Ground-state bootstrap of a ring of quartic oscillators

On the whole of ℝ⁴, with ħ = 1, H = 0.5p_x² + 0.5p_y² + p_z² + 0.5p_w² + V and
  V = 0.25(x⁴ + y⁴ + z⁴ + w⁴) + [(x − w)² + (x − y)² + (y − z)² + (z − w)²].
Bound the ground energy E₀ on both sides.

Bounds, including derived ones, are rounded outwards (lower ones down, upper ones up). Widths, growth factors and percentages come from the printed numbers, and keep two significant digits.

Expanded, V = 0.25x⁴ + 0.25y⁴ + 0.25z⁴ + 0.25w⁴ + 2x² − 2xy − 2xw + 2y² − 2yz + 2z² − 2zw + 2w². The ground state is invariant under (x, y, z, w) → (−x, −y, −z, −w) and (y, w) → (w, y). The partial derivatives of V are
  V_x = x³ + 4x − 2y − 2w
  V_y = y³ − 2x + 4y − 2z
  V_z = z³ − 2y + 4z − 2w
  V_w = w³ − 2x − 2z + 4w
Stationarity, ⟨[H, O]⟩ = 0, gives
  O = xp_x: ⟨p_x²⟩ = ⟨x⁴⟩ + 4⟨x²⟩ − 2⟨xy⟩ − 2⟨xw⟩
  O = yp_y: ⟨p_y²⟩ = ⟨y⁴⟩ − 2⟨xy⟩ + 4⟨y²⟩ − 2⟨yz⟩
  O = zp_z: ⟨p_z²⟩ = 0.5⟨z⁴⟩ − ⟨yz⟩ + 2⟨z²⟩ − ⟨zw⟩
  O = xp_y − yp_x: −⟨x³y⟩ + ⟨xy³⟩ − 2⟨x²⟩ − 2⟨xz⟩ + 2⟨y²⟩ + 2⟨yw⟩ = 0
  O = 2xp_z − zp_x: −⟨x³z⟩ + 2⟨xz³⟩ − 4⟨xy⟩ + 4⟨xz⟩ − 4⟨xw⟩ + 2⟨yz⟩ + 2⟨zw⟩ = 0
  O = xp_w − wp_x: −⟨x³w⟩ + ⟨xw³⟩ − 2⟨x²⟩ − 2⟨xz⟩ + 2⟨yw⟩ + 2⟨w²⟩ = 0
So E₀ = ⟨ε⟩, with ε = 0.75x⁴ + 0.75y⁴ + 0.75z⁴ + 0.75w⁴ + 4x² − 4xy − 4xw + 4y² − 4yz + 4z² − 4zw + 4w².

Every state has ⟨O†O⟩ ≥ 0, and the ground state also has ⟨O†[H, O]⟩ ≥ 0, as O cannot lower its energy. For O = ∂_x + W, with a polynomial W, these are ⟨P⟩ ≥ 0 and ⟨N⟩ ≥ 0, where
  P = xV_x + W² − W_x, N = ½V_xx − 2WV_x + 0.5W_x² + 0.5W_y² + W_z² + 0.5W_w², and likewise in the other variables, with their own ⟨p²⟩ from above as the first term of P.

From below:
  O = ∂_x + 1.9x − 0.58y − 0.11z − 0.58w: P₁ = x⁴ + 7.61x² − 4.204xy − 0.418xz − 4.204xw + 0.3364y² + 0.1276yz + 0.6728yw + 0.0121z² + 0.1276zw + 0.3364w² − 1.9
  O = ∂_y − 0.58x + 1.9y − 0.46z − 0.2w: P₂ = y⁴ + 0.3364x² − 4.204xy + 0.5336xz + 0.232xw + 7.61y² − 3.748yz − 0.76yw + 0.2116z² + 0.184zw + 0.04w² − 1.9
  O = ∂_z − 0.11x − 0.46y + 1.4z − 0.46w: P₃ = 0.5z⁴ + 0.0121x² + 0.1012xy − 0.308xz + 0.1012xw + 0.2116y² − 2.288yz + 0.4232yw + 3.96z² − 2.288zw + 0.2116w² − 1.4
  O = ∂_w − 0.58x − 0.2y − 0.46z + 1.9w: P₄ = w⁴ + 0.3364x² + 0.232xy + 0.5336xz − 4.204xw + 0.04y² + 0.184yz − 0.76yw + 0.2116z² − 3.748zw + 7.61w² − 1.9
  ε − 0.5P₁ − 0.5P₂ − P₃ − 0.5P₄ = 0.25x⁴ + 0.25y⁴ + 0.25z⁴ + 0.25w⁴ − 0.1535x² − 0.0132xy − 0.0166xz − 0.0132xw − 0.2048y² + 0.0062yz + 0.0004yw − 0.17765z² + 0.0062zw − 0.2048w² + 4.25
This is 4.09 plus a sum of squares, whose exact Gram matrix has size 11.
Hence E₀ ≥ 4.09.

From above:
  O = ∂_x + 2.44x + 0.022y − 0.04z + 0.022w: N₅ = −4.88x⁴ − 0.044x³y + 0.08x³z − 0.044x³w − 18.02x² + 9.584xy + 0.32xz + 9.584xw + 0.088y² − 0.16yz + 0.176yw − 0.16zw + 0.088w² + 4.978884
  O = ∂_y + 0.022x + 2.43y − 0.101z + 0.077w: N₆ = −0.044xy³ − 4.86y⁴ + 0.202y³z − 0.154y³w + 0.088x² + 9.544xy − 0.316xz + 0.308xw − 17.94y² + 10.528yz − 0.616yw − 0.404z² + 0.308zw + 4.9658575
  O = ∂_z − 0.04x − 0.101y + 1.76z − 0.101w: N₇ = 0.08xz³ + 0.202yz³ − 3.52z⁴ + 0.202z³w − 0.16xy + 0.32xz − 0.16xw − 0.404y² + 7.848yz − 0.808yw − 12.58z² + 7.848zw − 0.404w² + 5.108601
  O = ∂_w + 0.022x + 0.077y − 0.101z + 2.43w: N₈ = −0.044xw³ − 0.154yw³ + 0.202zw³ − 4.86w⁴ + 0.088x² + 0.308xy − 0.316xz + 9.544xw + 0.308yz − 0.616yw − 0.404z² + 10.528zw − 17.94w² + 4.9658575
  −ε − 0.21N₅ − 0.21N₆ − 0.3N₇ − 0.21N₈ = 0.2748x⁴ + 0.00924x³y − 0.0168x³z + 0.00924x³w + 0.00924xy³ − 0.024xz³ + 0.00924xw³ + 0.2706y⁴ − 0.04242y³z + 0.03234y³w − 0.0606yz³ + 0.03234yw³ + 0.306z⁴ − 0.0606z³w − 0.04242zw³ + 0.2706w⁴ − 0.25276x² − 0.03356xy − 0.03048xz − 0.03356xw − 0.12988y² − 0.59636yz + 0.46416yw − 0.05632z² − 0.59636zw − 0.12988w² − 4.66380609
This is −5.3 plus a sum of squares, whose exact Gram matrix has size 11.
Hence E₀ ≤ 5.3.

Give weight 1 to x, y, z and w and weight 2 to each momentum. Both conditions, for all O up to a total weight, and stationarity, for products of two such O, form a semidefinite program in the moments. Its least and greatest ⟨H⟩ bound E₀, and its duals are checked exactly. The width between the bounds is relative to the zero-point energy, E₀ − min V ≈ 4.35.

constraints | free moments | lower | upper | width | seconds
⟨V⟩ with position moments only | 29 | 0 | none | — | 0.07
weight 2, without ⟨O†[H, O]⟩ ≥ 0 | 26 | 4.11 | none | — | 0.08
weight 2 (19 operators) | 26 | 4.11 | 4.75 | 0.15 | 0.1
weight 3 (55 operators) | 88 | 4.34537 | 4.357 | 0.0027 | 1
weight 4 (140 operators) | 228 | 4.3459789 | 4.346011 | 7.4×10⁻⁶ | 20

Trial states give E₀ ≤ 4.626 (Hartree product) and E₀ ≤ 4.3459814 (15 oscillator states a variable). The bootstrap's upper bound passes the first at weight 3.

With constraints left out at weight 3, each bound's distance from the opposite end of the best interval, [4.3459789, 4.3459814], grows by the factor in brackets:

restriction | lower | upper
no O above weight 2 mixes three variables | 4.34534 (×1.0) | 4.357 (×1.0)
⟨O†[H, O]⟩ ≥ 0 only to weight 2, stationarity kept | 4.11 (×390) | 4.75 (×37)
⟨O†O⟩ only to weight 2 | 4.11 (×390) | 4.75 (×37)
no O of weight 3 acts on y or w | 4.254 (×150) | 4.49 (×13)
no O of weight 3 acts on z | 4.268 (×130) | 4.437 (×8.3)

The same constraints bound other means. The further columns are uncertified.

mean of | certified at weight 3 | a loose optimum at weight 2, without ⟨O†[H, O]⟩ ≥ 0 | Hartree product state
x² | [0.2886, 0.2938] | 0.37 | 0.23
y² | [0.2892, 0.2944] | 0.37 | 0.23
z² | [0.3775, 0.3836] | 0.47 | 0.32
xy | [0.0914, 0.0962] | 0.16 | 0 within 10⁻⁴
zw | [0.0973, 0.1025] | 0.17 | 0 within 10⁻⁴
yw | [0.0624, 0.0673] | 0.13 | 0 within 10⁻⁴
x⁴ | [0.242, 0.254] | 0.14 | 0.16
p_x² | [1.0360, 1.0401] | 0.96 | 1.08

O = x + 0.93y + 0.4z + 0.93w − 0.02x³ − 0.05x²y − 0.05x²w has zero mean, ⟨O[H, O]⟩ ≤ 1.4659 and ⟨O²⟩ ≥ 1.4335, so E₁ − E₀ ≤ 1.023 (diagonalization gives 0.994). The variance of x is at least 0.288, so the dipole sum rule makes its polarizability at least 4 × 0.288² ≥ 0.331. A Gaussian with variances 0.23, 0.23, 0.32 and 0.23 gives E₀ ≤ 4.628, above the best upper bound by 6.5% of the zero-point energy.